The three lowest ³D levels of Be²⁺, with all forces screened at κ = 0.04

Two electrons move in continuous space around a fixed nucleus of charge 4. In atomic units,
H = p₁²/2 + p₂²/2 − 4exp(−0.04r₁)/r₁ − 4exp(−0.04r₂)/r₂ + exp(−0.04r₁₂)/r₁₂.
The ³D sector has L = 2, even parity and antisymmetry in the positions of 1 and 2. Its continuum starts at E∞, the screened 1s energy of Be³⁺. Enclose its lowest levels E₁ ≤ E₂ ≤ E₃, relative to the binding energies Bₖ = E∞ − Eₖ, taking the bound on E₄ from a homotopy.

Bounds and the final ranges are rounded outwards (lower ends down, upper ends up), but Ritz values along the path to the nearest. Gaps, shortfalls and margins come from the printed numbers, unless stated otherwise.

The start. Dropping exp(−0.04r₁₂)/r₁₂ leaves H(0), two electrons in −4exp(−0.04r)/r. Counting nodes in interval arithmetic gives −7.8411921081 ≤ E∞ ≤ −7.8411921079. Every other orbital lies above −1.9, and twice that exceeds E∞, so below E∞ one electron stays in 1s. Screening raises a level by between 0 and 0.16:
orbital | Coulomb | screened ≥ | Coulomb + 0.16
3d | −0.8888889 | −0.7369850 | −0.7288889
4d | −0.5000000 | −0.3556459 | −0.3400000
5d | −0.3200000 | −0.1847081 | −0.1600000
6d | −0.2222222 | −0.0971503 | −0.0622222
7d | −0.1632653 | −0.0492778 | −0.0032653
8d | −0.1250000 | −0.0226806 | 0.0350000
9d | −0.0987654 | −0.0084476 | 0.0612346
Adding E∞, the lowest ³D levels of H(0) are at least −8.57818 (1s3d), −8.19684 (1s4d), −8.02591 (1s5d), −7.93835 (1s6d), −7.89047 (1s7d), −7.86388 (1s8d) and −7.84964 (1s9d).

The homotopy. H(t) = H(0) + t exp(−0.04r₁₂)/r₁₂ increases with t, so a lower bound on a level holds for all later t. Each step picks a t at which level j is still under the known bound ρ on level j + 1, and bounds level j by Temple's inequality, Eⱼ ≥ ⟨H⟩ − σ²/(ρ − ⟨H⟩), for a function of 147 terms with variance σ². It starts from H(0)'s level 7, and rounds each bound down:
t | known | ⟨H(t)⟩ | σ² | new
0.665 | E₇ ≥ −7.84964 | −7.850225 | 3.34e-7 | E₆ ≥ −7.8508
1 | E₆ ≥ −7.8508 | −7.856759 | 8.38e-7 | E₅ ≥ −7.8569
1 | E₅ ≥ −7.8569 | −7.877988 | 3.90e-5 | E₄ ≥ −7.87984
So the index falls from 7 to 4, and that level's Ritz value at t = 1 is −7.87978.

The lowest Ritz values along the path, in the homotopy's space of 147 terms:
t | E₁ | E₂ | E₃ | E₄ | E₅
0 | −8.57818 | −8.19684 | −8.02589 | −7.93834 | −7.89047
0.25 | −8.48079 | −8.14636 | −7.99706 | −7.92117 | −7.88023
0.5 | −8.39024 | −8.09973 | −7.97068 | −7.90569 | −7.87120
0.75 | −8.30656 | −8.05695 | −7.94675 | −7.89190 | −7.86338
1 | −8.22975 | −8.01803 | −7.92528 | −7.87978 | −7.85676

Temple and Lehmann. Take the bound on E₄ as ρ = −7.87984. No level lies between E₃ and ρ, so (H − E₃)(H + 7.87984) ≥ 0. Any ψ with ⟨H⟩ < −7.87984 and variance σ² then gives E₃ ≥ ⟨H⟩ − σ²/(−7.87984 − ⟨H⟩). Temple's bound uses the third Rayleigh–Ritz function, and Lehmann's the function that maximizes the right-hand side, among
ψ = [w₂²P(Ω) + w₁w₂P(Ω − 2) + w₁²P(Ω − 4)] exp(−4r₁ − 0.46r₂) + [w₂²P(Ω − 2) + w₁w₂P(Ω − 3)] exp(−4r₁ − 4r₂) − (1 ↔ 2),
where wⱼ = xⱼ + iyⱼ, and each P(n) is any polynomial of degree n in r₁, r₂, r₁₂ (absent for n < 0). The table gives the Ritz upper bound, that function's variance, the two lower bounds, and the gap from Lehmann to Ritz.
Ω | terms | Ritz | σ² | Temple | Lehmann | gap/B₃ | seconds
1 | 4 | −0.049 | 21.5 | – | – | – | 0.07
2 | 12 | −7.914 | 0.00145 | −7.957 | −7.932 | 0.21 | 0.3
3 | 28 | −7.9222 | 0.00224 | −7.976 | −7.9275 | 0.063 | 0.5
4 | 57 | −7.92480 | 0.00103 | −7.948 | −7.92553 | 0.0087 | 1
5 | 103 | −7.92523 | 1.86e-4 | −7.9294 | −7.92548 | 0.0030 | 3
6 | 171 | −7.925276 | 2.19e-5 | −7.92576 | −7.925338 | 7.4e-4 | 6
Up to Ω = 1 the Ritz value exceeds −7.87984, so no lower bound is given. Interval arithmetic certifies −7.925338 ≤ E₃ ≤ −7.925276, and the upper bound gives the scale B₃ ≈ 0.08408.

A certificate of 10 terms:
ψ = (1 − 0.6371r₂ − 0.000882r₁₂ + 0.1154r₂² + 0.0002746r₂r₁₂ − 0.006045r₂³ − 0.000009111r₂r₁₂² − 0.0000005239r₁r₁₂²) w₂² exp(−4r₁ − 0.46r₂) + (−1.431r₂ + 0.6475r₁₂) w₂² exp(−4r₁ − 4r₂) − (1 ↔ 2)
has ⟨H⟩ ≈ −7.89631 and σ² ≈ 5.13e-4. Subtracting 5.13e-4/0.01647 gives E₃ ≥ −7.9275, which is 0.026 B₃ short of the upper bound. Refitting without each term in turn, with unrounded coefficients, multiplies the shortfall by 1.3, 1.5, 1.0, 1.8, 1.0, 2.5, 1.0, 1.0, 1.1, 1.0.

Where the slack in E₃ is. By quadrature, each range of the larger distance holds these shares of the Ritz function's probability and variance:
max(r₁, r₂) | probability at Ω = 5 | σ² at Ω = 2 | σ² at Ω = 5
below 0.1 | < 0.1% | < 0.1% | 0.4%
0.1 to 1 | 0.1% | 34.8% | 71.2%
1 to 10 | 22.0% | 58.3% | 25.3%
10 to 30 | 77.9% | 6.9% | 2.6%
above 30 | < 0.1% | < 0.1% | 0.5%

Level 2. The lower bound on E₃, rounded down, now serves as ρ = −7.9254, with
ψ = [w₂²P(Ω) + w₁w₂P(Ω − 2) + w₁²P(Ω − 4)] exp(−4r₁ − 0.98r₂) + [w₂²P(Ω − 2) + w₁w₂P(Ω − 3)] exp(−4r₁ − 4r₂) − (1 ↔ 2).
Ω | terms | Ritz | σ² | Temple | Lehmann | gap/B₂ | seconds
1 | 4 | −7.9578 | 0.0305 | −8.90 | −8.24 | 1.6 | 0.07
2 | 12 | −8.0109 | 0.00711 | −8.095 | −8.039 | 0.16 | 0.3
3 | 28 | −8.0173 | 0.00153 | −8.034 | −8.0202 | 0.016 | 0.5
4 | 57 | −8.017978 | 1.78e-4 | −8.0200 | −8.01827 | 0.0017 | 1
5 | 103 | −8.018030 | 1.65e-5 | −8.01821 | −8.018054 | 1.4e-4 | 3
6 | 171 | −8.0180338 | 1.00e-6 | −8.018045 | −8.0180355 | 9.6e-6 | 6
At Ω = 2, by the unrounded values, Lehmann gives up about 0.0023 in ⟨H⟩ to cut σ² from 0.00711 to 0.00246. So −8.0180355 ≤ E₂ ≤ −8.0180338, and the upper bound gives the scale B₂ ≈ 0.1768.

A certificate of 9 terms:
ψ = (1 − 0.043r₂ + 0.0033r₁₂ − 0.057r₁r₂ + 0.057r₁r₁₂ − 0.013r₂³ + 0.0067r₁r₂² − 0.0067r₁r₁₂²) w₂² exp(−4r₁ − 0.98r₂) + (0.54r₁₂) w₂² exp(−4r₁ − 4r₂) − (1 ↔ 2)
has ⟨H⟩ ≈ −8.01592 and σ² ≈ 6.54e-4. Subtracting 6.54e-4/0.09052 gives E₂ ≥ −8.0232, which is 0.029 B₂ short of the upper bound. Refitted without each term in turn, the shortfall grows by factors of 12, 1.2, 1.1, 1.9, 1.9, 43, 1.8, 1.8, 1.6.

Uncertified moments of three trial functions for E₂, where a cusp is the mean logarithmic slope of ψ at contact:
function | Ritz, Ω = 2 | Lehmann, Ω = 2 | Ritz, Ω = 6
⟨r₁⟩ = ⟨r₂⟩ | 3.306 | 3.172 | 3.774
⟨r₁₂⟩ | 6.251 | 5.983 | 7.185
⟨1/r₁₂⟩ | 0.2085 | 0.2245 | 0.1828
cusp in r₁ (Kato's value: −4) | −4.000 | −4.000 | −4.000

Level 1. The lower bound on E₂, rounded down, now serves as ρ = −8.019, with
ψ = [w₂²P(Ω) + w₁w₂P(Ω − 2) + w₁²P(Ω − 4)] exp(−4r₁ − 1.3r₂) + [w₂²P(Ω − 2) + w₁w₂P(Ω − 3)] exp(−4r₁ − 4r₂) − (1 ↔ 2).
Ω | terms | Ritz | σ² | Temple | Lehmann | gap/B₁ | seconds
0 | 1 | −8.18 | 0.0358 | −8.41 | −8.41 | 0.59 | 0.04
1 | 4 | −8.225 | 0.00540 | −8.252 | −8.242 | 0.044 | 0.07
2 | 12 | −8.22949 | 9.39e-4 | −8.2340 | −8.2316 | 0.0054 | 0.3
3 | 28 | −8.22973 | 1.034e-4 | −8.23023 | −8.23006 | 8.5e-4 | 0.6
4 | 57 | −8.2297471 | 1.18e-5 | −8.229804 | −8.229788 | 1.1e-4 | 1
5 | 103 | −8.2297476 | 1.34e-6 | −8.2297540 | −8.2297521 | 1.2e-5 | 3
6 | 171 | −8.229747669 | 1.24e-7 | −8.22974826 | −8.22974812 | 1.2e-6 | 7
So −8.22974812 ≤ E₁ ≤ −8.229747669, and the upper bound gives the scale B₁ ≈ 0.3886.

A certificate of 8 terms:
ψ = (1 + 0.44r₂ + 0.024r₁₂ − 0.057r₁r₂ + 0.058r₁r₁₂ + 0.016r₂³ − 0.0003r₁r₁₂²) w₂² exp(−4r₁ − 1.3r₂) + (0.62r₁₂) w₂² exp(−4r₁ − 4r₂) − (1 ↔ 2)
has ⟨H⟩ ≈ −8.22966 and σ² ≈ 3.95e-4. Subtracting 3.95e-4/0.21066 gives E₁ ≥ −8.2316, which is 0.0048 B₁ short of the upper bound. Refitted without each term in turn, the shortfall grows by factors of 18, 7.9, 1.7, 2.0, 1.9, 2.7, 1.0, 1.9.

What mattered for E₁. With the space at Ω = 5 restricted in one way at a time, the unrounded bounds lie this far from the unrounded Ritz value at Ω = 6, in units of B₁:
restriction | terms | Ritz above | Lehmann below
full space | 103 | 6.7e-8 | 1.1e-5
without exp(−4r₁ − 4r₂) | 80 | 1.1e-6 | 1.3e-4
no r₁₂ in P | 46 | 3.9e-4 | 0.0093
even powers of r₁₂ in P | 65 | 2.6e-5 | 0.0028
P linear in r₁₂ | 75 | 3.7e-6 | 4.1e-4
P quadratic in r₁₂ | 91 | 1.9e-7 | 3.5e-5
only the factor w₂² | 76 | 4.4e-6 | 2.3e-4

What the starting level buys:
start at t = 0 | steps in t | E₄ ≥ | margin over E₃'s upper bound, in B₃
E₄ ≥ −7.93835 | none | −7.93835 | too low
E₅ ≥ −7.89047 | 0.755 | −7.89288 | 0.39
E₆ ≥ −7.86388 | 0.705, 1 | −7.8799 | 0.54
E₇ ≥ −7.84964 | 0.665, 1, 1 | −7.87984 | 0.54

What follows. One unit of energy is about 27.211 eV, and the approximate values come from the lower ends. The last 2 columns show how far each lower bound falls short of the best upper one, divided by that level's scale.
k | Bₖ | ≈ Bₖ in eV | H(0) | Lehmann
1 | 0.388555560 to 0.388556013 | 10.6 | 0.90 | 1.2e-6
2 | 0.1768416 to 0.1768434 | 4.81 | 1.0 | 9.6e-6
3 | 0.084083 to 0.084146 | 2.29 | 1.2 | 7.4e-4
The fourth ³D level is bound by at most 0.039.